A donor in an oblate valley

The masses along x, y and z are 1, 1 and 0.2. In effective atomic units H = ½p_x² + ½p_y² + 2.5p_z² − 1/r. Enclose E, the lowest level with L_z = m = 2 and odd parity under z → −z, in the 3D continuum.

Bounds are rounded outwards (lower ones down, upper ones up). Gaps and percentages come from the printed numbers.

Lowering every inverse mass to 1 leaves a Coulomb level with n = 4, so E ≥ −1/(2·1·4²) ≥ −0.03125. The kinetic energy contains ½(p_x² + p_y² + p_z²) and 2p_z². Each can take part of the charge, as a Coulomb problem in 3 and 1 dimensions with n ≥ 4 and 1. Shares in the ratio 16 : 4 give E ≥ −1/40 ≥ −0.02500. From above, the trial function r³ e^(−λr) with nℓ = 4f has ⟨H⟩ = (7/6)λ² − 0.25λ, and λ = 0.11 gives E ≤ −0.01338.

To prove E ≥ ε, show that H − ε has no negative eigenvalue. For a share t of the kinetic energy, write H − ε = [t(p² + λ²)/2 − 1/r] + W. The bracket is diagonal in the Sturmians, which are Coulomb functions with the common exponent λ and ⟨1/r⟩ = 1. Its entries are tλn − 1, with n = radial nodes + ℓ + 1, so only the first few are negative. W is a sum of squares ‖Xψ‖². Projecting each Xψ on a few Sturmians can only lower it, and leaves a finite matrix (Bazley–Fox).

Take t = 1, λ = 0.19 and ε = −0.01806, so that W = 2p_z² + 0.00001. Drop the last term, which is positive. Let c₁ to c₉ be ψ's coefficients on (nℓ) = 4f, 5f, 6f, 6h, 7f, 7h, 8f, 8h, 8k. The bracket is nonnegative on all others, and on these it gives
  −0.24c₁² − 0.05c₂² + 0.14c₃² + 0.14c₄² + 0.33c₅² + 0.33c₆² + 0.52c₇² + 0.52c₈² + 0.52c₉².
Projected on n ≤ 7, the term in p_z² adds
  0.5054(c₁ + 0.3453c₂ − (3/128)c₃ − (21√5/64)c₄ − 0.04992c₅ − 0.2471c₆ − 0.02365c₇ − 0.09000c₈)²
  + 0.5566(c₂ + (22√2/75)c₃ + 0.03373c₄ − 0.1446c₅ − 0.7157c₆ − 0.06851c₇ − 0.2607c₈)²
  + 0.5573(c₃ + (2√5/55)c₄ + (√30/20)c₅ + (√15/110)c₆ − (√330/110)c₇ − 0.6284c₈)²
  + 0.6810(c₄ + (7√3/138)c₆ − 0.07877c₈ − 0.8196c₉)²
  + 0.3483(c₅ + (√2/11)c₆ + (2√11/11)c₇ + (√13/11)c₈)²
  + 0.2366(c₆ + (√26/13)c₈ + 0.2073c₉)²
  + 0.1900(c₇)²
  + 0.1900(c₈)²
  + 0.1900(c₉)².
The sum has the diagonal 0.265, 0.567, 0.793, 1.10, 0.733, 0.894, 0.855, 1.05, 1.18. Eliminating c₉ down to c₁ gives the pivots 1.18, 1.05, 0.837, 0.853, 0.679, 0.808, 0.586, 0.306, 0.064. With no negative pivots, E ≥ −0.01806.

Now every square is projected on n ≤ N + 1 and ℓ ≤ max ℓ + 1. The upper bound is Rayleigh–Ritz's on n ≤ N, with its own λ, and both are checked in interval arithmetic.
N | max ℓ | functions | λ | t | lower | upper | gap/binding | seconds, given λ
4 | 3 | 1 | 0.2 | 0.91 | −0.0184 | −0.0133 | 0.32 | 0.07
5 | 4 | 2 | 0.15 | 0.99997 | −0.0178 | −0.0133 | 0.28 | 0.08
6 | 5 | 4 | 0.2 | 0.83 | −0.01666 | −0.01551 | 0.071 | 0.07
8 | 7 | 9 | 0.2 | 0.8 | −0.016203 | −0.01600 | 0.013 | 0.07
10 | 9 | 16 | 0.2 | 0.8 | −0.016132 | −0.016095 | 0.0023 | 0.07
13 | 12 | 30 | 0.2 | 0.8 | −0.0161232 | −0.0161189 | 2.7e-4 | 0.08
17 | 13 | 54 | 0.2 | 0.8 | −0.01612184 | −0.01612142 | 2.6e-5 | 0.09
23 | 15 | 98 | 0.2 | 0.8 | −0.016121715 | −0.016121667 | 3.0e-6 | 0.1
31 | 18 | 168 | 0.2 | 0.8 | −0.0161217012 | −0.0161216954 | 3.6e-7 | 0.2
The binding energy obeys 0.0161216954 ≤ −E ≤ 0.0161217012, and relative gaps use its lower end. The earlier lower bounds fall short of the best upper one by 94% (heaviest mass), 55% (split charge) and 12% (the worked projection).

At N = 17 and ε = −0.01612184, W = 0.1(p_x² + p_y²) + 2.1p_z² + 0.00012184. Without the term in p_x² + p_y², the bound is −0.0181; without p_z², the bound is −0.034.

Keeping only the lowest angular momenta, at N = 17 and the same λ, with t searched afresh:
max ℓ | its weight in ψ at N = 31 (uncertified) | lower | upper
3 | 0.8098 | −0.0180 | −0.0133
5 | 0.1632 | −0.01650 | −0.01555
7 | 0.0236 | −0.016178 | −0.016024
9 | 0.0030 | −0.0161290 | −0.016107
11 | 3.6e-4 | −0.01612265 | −0.0161197

The best Ritz function's moments (uncertified), with the first trial's in brackets, are ⟨1/r⟩ ≈ 0.0322 (0.0275), ⟨x² + y²⟩ ≈ 598 (1240), ⟨z²⟩ ≈ 809 (620), ⟨p_x² + p_y²⟩ ≈ 0.0164 (0.00807) and ⟨p_z²⟩ ≈ 0.00317 (0.00403).

Varying the mass along z:
mass along z | binding at least | at most
0.06 | 0.008307 | 0.008308
0.14 | 0.013444 | 0.013445
0.2 | 0.016121 | 0.016122
0.28 | 0.018911 | 0.018912

The sector's lowest level of H + gp_z² is concave in g, and its slope is the mean ⟨p_z²⟩. So the chords between lower bounds at ±g and E ≤ −0.0161216954 enclose that mean.
g | lower at g | lower at −g | mean ≥ | ≤
0.8 | −0.0140120402 | −0.0193396890 | 0.0026 | 0.0041
0.07 | −0.0159038560 | −0.0163475417 | 0.00311 | 0.00323
0.007 | −0.0160995649 | −0.0161439174 | 0.003161 | 0.003175